Ground state of 6 particles with the Coulomb repulsion 1/r on a hemisphere

6 identical classical particles lie on the part z ≥ 0 of the sphere ρ² + z² = 1 (ρ is the distance from the z axis). Each of the 15 pairs adds v = 1/r, with r the straight-line distance. Enclose the lowest energy E₀ over all configurations.

Bounds, including the cost of any other n, are rounded outwards (lower ones down, upper ones up). Gaps come from the printed bounds.

The tangent in r² at r = 1.55 gives v ≥ 0.96774 − 0.13427r² (rounded outwards). All points lie in a ball of squared radius 1, so Σ_pairs r² ≤ 36, and E₀ ≥ 9.682. A regular 6-gon at ρ = 1 has the distances 1, 1.732, 2. Unrounded, they give v = 1.000, 0.5774, 0.5000, so E₀ ≤ 10.965.

The best of 600 numerical descents (point group C5v), with its particles grouped by place on the meridian, and with distances and energies from the unrounded positions:
particles | ρ | z | azimuths φ (°) | nearest r | Σv within
1 | 0 | 1 | – | 1.414 | 0
5 | 1 | 0 | 0 72 144 216 288 | 1.176 | 6.881910
Pairs between rows add 3.535534. The total, verified and rounded up, gives E₀ ≤ 10.41745.

Let K(x, x′) = Σ_m K_m(s, s′) cos m(φ − φ′), s being the place on the meridian. If each K_m is a positive semidefinite form in a few functions of s, then Σ_ij K, with i = j included, is a sum of squares. Subtracting it and sharing the one-body terms among the pairs gives E₀ ≥ 15 min [v − 2K(x, x′) + W(x) + W(x′)] with W = −K(x, x)/5. With functions adapted to the trial configuration above, a semidefinite program picks K at sampled positions, and the minimum is then bounded rigorously on small cells that cover all positions. Its dual, the relaxed optimum, is a pair distribution that no configuration need have. The table gives its (uncertified) particle count and mean z in zones cut midway between the rows above. Gaps are relative to 6a|v′(a)| = 5.08, with a = 1.18 the median nearest distance.
functions for m = 0, 1, … | relaxed optimum | lower bound | gap | seconds
3 1 | 0.01 at 0.89, 5.99 at 0.01 | 9.682 | 14% | 3.9
3 2 1 | 1 at 1, 5 at ≈0 | 10.300 | 2.3% | 4.2
4 3 2 2 1 | 1 at 1, 5 at ≈0 | 10.41729 | 0.0031% | 4.5

A harmonic costs nothing on a thin ring where its own sum vanishes. On the trial's largest row, the unrounded angles give Σ_ij cos m(φ − φ′) = 0 for m = 1 to 4. Most of the best kernel's gap of 0.00016 is lost in passing from sampled positions to whole cells.

The number n of particles with z > cos(π/4) ≈ 0.707 is 1 in the trial and 1 in the best kernel's relaxed optimum. Once n is fixed, pairs with two, one or no particles there can have separate minima. For n = 1 a new kernel gives 5 × 0.71056468 + 10 × 0.68645082 ≥ 10.41733. One more kernel is made for n = 0 and one for n = 2 to 6 together (16 s in all), and each n takes the best bound from any kernel, the earlier ones included:
n | E, at least
0 | 10.67012
1 | 10.41733
2 | 10.66727
3 | 10.95515
4 to 6 | 11.19725
Every ground state thus has n = 1, and any other n costs at least 0.24 more. In all, 10.41733 ≤ E₀ ≤ 10.41745, a gap of 0.0024% against the tangent's 14%.